Combining N-representability conditions on a budget: 4 electrons in 7 orbitals of the triplet [C]=B[SiH2]F

The triplet CH₂BFSi (SMILES [C]=B[SiH2]F). Its heavy atoms lie in the xy plane. Bond lengths in Å: C–B 1.35. We keep 4 electrons in 7 localized ROHF/6-31G* orbitals of the triplet, and freeze the other 32. Filled in the mean field: 1 = sp(C). Half filled: 2 = π(C–B), 3 = πz(C–B). Empty: 4 = πz*(C–B), 5 = outer sp(C), 6 = outer πz(C–B), 7 = outer π(C–B). Outer orbitals lie beyond the valence shells.

H = Σ h_pq E_pq + ½ Σ (pq|rs)(E_pq E_rs − δ_qr E_ps), where E_pq = a_p†a_q + b_p†b_q, and a and b annihilate up and down electrons. Our bounds are for this finite model, defined by these rounded integrals, with h_pq = h_qp, (pq|rs) = (qp|rs) = (rs|pq) and all others zero. Repulsion integrals under 4 were replaced by their mean field. All energies are in millihartree.
h11 = −1858, h22 = −1574, h33 = −1582, h44 = −1288, h55 = −828, h66 = −710, h77 = −713, h15 = 278, h27 = 196, h34 = −271, h36 = 196, h46 = 58, h57 = 2
(11|11) = 637, (11|22) = 396, (11|33) = 400, (11|44) = 423, (11|55) = 521, (11|66) = 354, (11|77) = 354, (22|22) = 437, (22|33) = 401, (22|44) = 405, (22|55) = 340, (22|66) = 355, (22|77) = 383, (33|33) = 439, (33|44) = 438, (33|55) = 344, (33|66) = 382, (33|77) = 358, (44|44) = 464, (44|55) = 361, (44|66) = 381, (44|77) = 360, (55|55) = 473, (55|66) = 316, (55|77) = 315, (66|66) = 353, (66|77) = 328, (77|77) = 357
(12|12) = 29, (13|13) = 30, (14|14) = 48, (15|15) = 104, (16|16) = 11, (17|17) = 11, (23|23) = 18, (24|24) = 12, (25|25) = 8, (26|26) = 7, (27|27) = 61, (34|34) = 122, (35|35) = 10, (36|36) = 61, (37|37) = 7, (45|45) = 15, (46|46) = 43, (47|47) = 5, (56|56) = 14, (57|57) = 14, (67|67) = 14
(11|15) = −132, (11|27) = −60, (11|34) = 139, (11|36) = −60, (11|46) = −33, (22|15) = −75, (22|27) = −82, (22|34) = 28, (22|36) = −77, (22|46) = −6, (33|15) = −78, (33|27) = −77, (33|34) = 35, (33|36) = −83, (33|46) = −9, (44|15) = −91, (44|27) = −84, (44|34) = 28, (44|36) = −91, (44|46) = −6, (55|15) = −84, (55|27) = −47, (55|34) = 109, (55|36) = −47, (55|46) = −27, (66|15) = −56, (66|27) = −63, (66|34) = 27, (66|36) = −63, (77|15) = −55, (77|27) = −64, (77|34) = 23, (77|36) = −63
(12|25) = −6, (12|57) = 15, (13|14) = 35, (13|35) = −8, (13|45) = −12, (13|56) = 16, (14|16) = 7, (14|35) = −12, (14|45) = −15, (14|56) = 19, (15|27) = 39, (15|34) = −50, (15|36) = 39, (15|46) = 33, (16|35) = 5, (16|45) = 7, (16|56) = 6, (17|25) = 5, (17|57) = 6, (23|67) = 13, (24|47) = −4, (26|37) = 7, (27|34) = −7, (27|36) = 48, (27|46) = 4, (34|36) = −8, (34|46) = −49, (35|45) = 10, (36|46) = 6

What is the best lower bound on the energy E of the lowest triplet that we can find, if the conditions that we add to P, Q and G may cost 1500 in all? The variational 2-RDM (two-electron reduced density matrix) lower bound, or bootstrap, is a semidefinite program. Its unknowns are the one- and two-body moments (expectation values), and it minimizes ⟨H⟩ under conditions that the true state meets. The moments that it finds, the minimizer, need not be those of any state. They can be taken real, and averaged over spin rotations and the changes of orbitals' signs that leave H unchanged. For an open shell, averaging over rotations makes the program smaller but the bound weaker. We start with the sum rules ⟨N⟩ = 4, ⟨E_pq N⟩ = 4⟨E_pq⟩ and ⟨S²⟩ = 2, and with ⟨O†O⟩ ≥ 0 for every O that removes two electrons (the P condition), adds two (Q) or moves one (G).

For orbital 1, say, n1 = E11, m1 = 2 − n1, q1 = n1 − 1, S1 is its spin, and s1 and d1 project on single and double occupation. A configuration lists the number of electrons in each orbital. The upper bound comes from a trial state, here the lowest triplet eigenvector, at −4337.726. Its main configurations, with their weights rounded down, are 2110000 98.3%, 0121000 0.46%, 0112000 0.35%, 0110200 0.31%, 1101100 0.24%, 1010101 0.07%. Numbers are computed in floating point unless they are called proved. Proved bounds are rounded outwards. Unproved energies and gains can be off by 1 in their last digit, as we round them so that they add up. Working uses the printed numbers, an expectation value given without working uses the unrounded moments, and a 0 may be a small number rounded.

P, Q and G give −4341.593, which leaves a gap of 3.867. We show a few of the moments, rounded, in units of 10⁻⁴. We mostly pick ones that differ a lot from the trial state's, or that a test below depends on.
moment | meaning | trial state | minimizer
d4 | πz*(C–B) doubly occupied | 35 | 111
m1 | holes in sp(C) | 272 | 707
q3 | excess electrons in πz(C–B) | 8 | 364
s2 | π(C–B) singly occupied | 9986 | 9700
S1·S2 | spin correlation of sp(C) and π(C–B) | 3 | 115
S2·S4 | spin correlation of π(C–B) and πz*(C–B) | 17 | 49
E43 | an electron from πz(C–B) to πz*(C–B) | 14 | 89
Against the trial state, the minimizer changes the terms of H that move no electrons by +10.93. Among the others, it saves most on moving an electron from πz(C–B) to πz*(C–B) (−4.36), then a pair from πz(C–B) to πz*(C–B) (−3.96), then two electrons from π(C–B) and πz(C–B) to outer πz(C–B) and outer π(C–B) (−1.43).

Erdahl's T1 condition is ⟨O†O + OO†⟩ ≥ 0 for any sum O of products of three annihilators. The three-body terms cancel. T2 is like T1, but for products of a creator followed by two annihilators. The negative eigenvalues of the whole T1 matrix, over spin orbitals, add up to −856 in those units, with most weight on products of the orbitals 334 (21%), 234 (11%), 124 (11%) and 125 (9%). Those of T2 add up to −2119, led by 4†14 (14%), 4†34 (7%), 4†24 (6%) and 2†34 (4%).

To find the numbered tests, we scan thousands of simple inequalities at the minimizer, and pick a few that it breaks, favouring short ones with a large estimated gain.

(1) While π(C–B) holds one electron, the other orbitals have spin ½ or 3/2, to make 1 in all. Then S2·S = ½(S² + S2² − (S − S2)²) is 1 or −½. So S2·S ≤ s2.
⟨S2·S⟩ = ⟨¾ s2 + S1·S2 + S2·S3 + S2·S4 + S2·S5 + S2·S6 + S2·S7⟩ = ¾(9700) + 115 + 2397 + 49 + 2 + (−1) + (−6) = 9831
⟨s2 − S2·S⟩ = 9700 − 9831 = −131, which is impossible. The trial state gives 1.4.

(2) The spin of π(C–B) can couple to πz*(C–B) only while that holds one electron, and S2·S4 is −¾ in a singlet and ¼ in a triplet. So S2·S4 ≤ ¼ s4.
⟨¼ s4 − S2·S4⟩ = ¼(21) − 49 ≈ −44, which is impossible. The trial state gives 0.7.

(3) This tests the spins and occupations of π(C–B) and πz*(C–B) with the T2 operators u = E42a4, v = n4a2 and w = E32a4, writing (u,v) for ⟨u†v + vu†⟩.
(u,u) = ⟨n4 − d4 − 2 S2·S4⟩ = 242 − 111 − 2(49) = 33
(v,v) = ⟨n4 + 2 d4⟩ = 242 + 2(111) = 464
(w,w) = ⟨½ − ½ q2 + ½ q3 − ½ q2q3 + ½ q2n4 − ½ q3n4 − 2 S2·S3⟩ = 5000 − ½(−78) + ½(364) − ½(−80) + ½(9) − ½(−130) − 2(2397) = 536.5
(u,v) = ⟨−½ n4 − d4⟩ = −½(242) − 111 = −232
(u,w) = ⟨E43 − ½ E43n4 + E23E42⟩ = 89 − ½(22) + (−179) = −101
(v,w) = ⟨−½ E43 − ½ E43n4 − ½ E23E42⟩ = −½(89) − ½(22) − ½(−179) = 34
For O = 8u + 4v + w, (O,O) = 64(33) + 16(464) + 536.5 + 64(−232) + 16(−101) + 8(34) = −6119.5, which is impossible. The trial state gives 1288.

(4) An odd number of electrons in π(C–B) and outer πz(C–B) leaves a net spin. With Y = q2 + n6 and T = S2 − 2 S4 − S6, Y + 2Tz is odd, so its square is at least 1, and averaging over rotations gives 3Y² + 4T² ≥ 3.
⟨Y²⟩ = ⟨1 + n6 − s2 + 2 d6 + 2 q2n6⟩ = 10000 + 22 − 9700 + 2(2) + 2(−12) = 302
⟨T²⟩ = ⟨¾ s2 + 3 s4 + ¾ s6 − 4 S2·S4 − 2 S2·S6 + 4 S4·S6⟩ = ¾(9700) + 3(21) + ¾(18) − 4(49) − 2(−1) + 4(−2) = 7149.5
⟨3Y² + 4T² − 3⟩ = 3(302) + 4(7149.5) − 30000 = −496, which is impossible. The trial state gives 616.

T2′ extends T2 by letting each of its two squares add its own single annihilators, on any of the same orbitals, to O. Braces limit O to some orbitals. Three sets in braces give the orbitals for each of O's three factors. We can ask that a few orbitals have a positive reduced density matrix, with only the electron numbers and spins that the other orbitals can complete. Its higher moments are new unknowns, shared with any other condition on those orbitals.
A condition's cost is its number of Lagrange multipliers: one for an equation or inequality, and r(r + 1)/2 for each spin block with r rows, which makes 3724 for P, Q and G. Its least eigenvalue is that of its matrix at the current minimizer, in the moments' units, with a row for each distinct product of operators. Its gain is the rise in the bound when we add it and solve again. A density matrix has a row for each allowed state. Higher moments are chosen to make the least eigenvalue as large as possible, even where kept conditions share them.
These are the candidates, each tried on its own. Some come from the tests. The others are of types drawn at random, with any orbitals picked from many choices for a large estimated gain, at this minimizer or at the one with another candidate added.
condition | cost | least eigenvalue | gain
(a) (1) alone | 1 | – | 0.344
(b) (3) for every choice of orbitals | 210 | – | 0.108
(c) density matrices of {1,2,4}, {1,3,4}, {2,3,4} and {2,4,5} | 308 | −21 | 1.516
(d) T2′ on {2,3,4}†{2,3}{3,4} | 423 | −83 | 0.535
(e) T1 on {1,3,4}{1,3,5}{2,3,5} | 520 | −89 | 0.957
(f) T1 on {2,3}{1,2,3}{1,3,4,5,6} | 583 | −90 | 0.643
(g) T2′ on {1,3,4}†{4}{1,3,5,6} | 673 | −51 | 0.784
(h) T1 on {1,3,4,5,6} | 875 | −94 | 0.725

Do the gains add? We try some pairs.
conditions | cost | sum of their gains | gain together
(a) and (b) | 211 | 0.452 | 0.354
(a) and (c) | 309 | 1.860 | 1.554
(a) and (g) | 674 | 1.128 | 0.925
(b) and (e) | 730 | 1.065 | 1.056
(b) and (g) | 883 | 0.892 | 0.804
(b) and (h) | 1085 | 0.833 | 0.836
(c) and (e) | 828 | 2.473 | 1.581
(c) and (h) | 1183 | 2.241 | 1.844
(d) and (f) | 1006 | 1.178 | 0.849
(e) and (g) | 1193 | 1.741 | 1.359
(e) and (h) | 1395 | 1.682 | 1.331
(f) and (h) | 1458 | 1.368 | 1.268
Of these pairs, (c) and (e) overlap most, by 0.892. No pair gains much more than its parts.

These are all the combinations that fit the budget and leave no room for another candidate.
conditions | cost | sum of their gains | gain together
(a), (b), (c), (d) and (e) | 1462 | 3.460 | 1.627
(a), (b), (c) and (f) | 1102 | 2.611 | 1.554
(a), (b), (c) and (g) | 1192 | 2.752 | 1.573
(a), (b), (c) and (h) | 1394 | 2.693 | 1.915
(a), (b), (d) and (f) | 1217 | 1.630 | 0.939
(a), (b), (d) and (g) | 1307 | 1.771 | 0.950
(a), (b), (e) and (f) | 1314 | 2.052 | 1.202
(a), (b), (e) and (g) | 1404 | 2.193 | 1.441
(a), (b), (f) and (g) | 1467 | 1.879 | 1.217
(a), (c), (d) and (f) | 1315 | 3.038 | 1.554
(a), (c), (d) and (g) | 1405 | 3.179 | 1.573
(a), (c), (e) and (f) | 1412 | 3.460 | 1.627
(a), (d) and (h) | 1299 | 1.604 | 1.568
(a), (e) and (h) | 1396 | 2.026 | 1.586
(a), (f) and (h) | 1459 | 1.712 | 1.557
We keep (a), (b), (c) and (h). Adding up the separate gains would have chosen (a), (b), (c), (d) and (e), and lost 0.288.

The gap is now 1.952. What is still wrong with the minimizer? The unit is now 10⁻⁵.
moment | meaning | trial state | minimizer
q3 | excess electrons in πz(C–B) | 76 | 737
s2 | π(C–B) singly occupied | 99857 | 99572
m1n7 | holes in sp(C) times electrons in outer π(C–B) | 95 | 295
S1·S2 | spin correlation of sp(C) and π(C–B) | 28 | 309
E72E63 | electrons from π(C–B) to outer π(C–B) and from πz(C–B) to outer πz(C–B) | −2524 | −4205
Against the trial state, the minimizer changes the terms of H that move no electrons by +3.41. Among the others, it saves most on moving two electrons from π(C–B) and πz(C–B) to outer πz(C–B) and outer π(C–B) (−1.40), then two electrons from sp(C) and πz(C–B) to πz*(C–B) and outer sp(C) (−0.95), then an electron from sp(C) to outer sp(C) (−0.66).

The negative eigenvalues of T1 add up to −272, led by 115 (49%), 114 (12%), 225 (10%) and 224 (4%). Those of T2 add up to −4960, led by 4†14 (7%), 1†12 (6%), 5†15 (5%) and 7†16 (4%).

(5) Let T = S2 + S7, the spin of π(C–B) and outer π(C–B), and R = S − T. They must couple to spin 1, so T·S = ½(S² + T² − R²) is 0 if T² = 0, and otherwise has these ranges: T² = ¾, −½ to 1; T² = 2, −1 to 2. So 4 T² − 3 T·S ≥ 0.
⟨T²⟩ = ⟨¾ s2 + ¾ s7 + 2 S2·S7⟩ = ¾(99572) + ¾(153) + 2(−51) ≈ 74692
⟨T·R⟩ = ⟨S1·S2 + S2·S3 + S2·S4 + S2·S5 + S2·S6 + S1·S7 + S3·S7 + S4·S7 + S5·S7 + S6·S7⟩ = 309 + 24590 + 115 + (−61) + (−9) + 25 + (−2) + 1 + (−45) + 36 = 24959
With T·S = T² + T·R, ⟨4 T² − 3 T·S⟩ = ⟨T² − 3 T·R⟩ = 74692 − 3(24959) = −185, which is impossible. The trial state gives 51.

(6) This tests the amplitude for moving two electrons from sp(C) and outer π(C–B) to π(C–B) and outer sp(C) with the T2 operators u = E67a1, v = E76a1 and w = E62a5.
(u,u) = ⟨n7 + ½ m1n6 − ½ m1n7 − ½ n6n7 − 2 S6·S7⟩ = 227 + ½(263) − ½(295) − ½(181) − 2(36) = 48.5
(v,v) = ⟨n6 − ½ m1n6 + ½ m1n7 − ½ n6n7 − 2 S6·S7⟩ = 212 − ½(263) + ½(295) − ½(181) − 2(36) = 65.5
(w,w) = ⟨½ n5 + ½ n6 + ½ q2n5 − ½ q2n6 − ½ n5n6 − 2 S2·S6⟩ = ½(1215) + ½(212) + ½(−250) − ½(−113) − ½(94) − 2(−9) = 616
(u,v) = ⟨E76²⟩ = 32
(u,w) = ⟨½ E51E27⟩ = ½(340) = 170
(v,w) = 0
For O = 4u − 2v − w, (O,O) = 16(48.5) + 4(65.5) + 616 − 16(32) − 8(170) + 4(0) = −218, which is impossible. The trial state gives 862.

Leaving out each addition in turn would lose 0.071, 0.000, 0.508 and 0.361. So (3) for every choice of orbitals could now be dropped. For comparison, P, Q and G would leave 2.295 with all of T1 at a cost of 6958, or 0.171 with all of T2′ at a cost of 74781.

For the member of the multiplet with Sz = S, which S₊ annihilates, instead of the average over rotations, P, Q and G alone would cost 10675 and leave an energy gap of 0.300.

For the conditions that we kept, the Lagrange multipliers write H as a constant plus terms with nonnegative expectation values (a sum-of-squares certificate, too long to print). Rounding them and the trial state, checking in exact arithmetic and rounding the result outwards proves −4339.678 ≤ E ≤ −4337.725.
Evaluating the certificate in the trial state shows where the remaining gap is, rounded so as to add up: 0.706 in P, 0.843 in G, 0.009 in (1), 0.229 in the density matrices of {1,2,4}, {1,3,4}, {2,3,4} and {2,4,5} and 0.165 in T1 on {1,3,4,5,6}. The other conditions have under 0.001 each.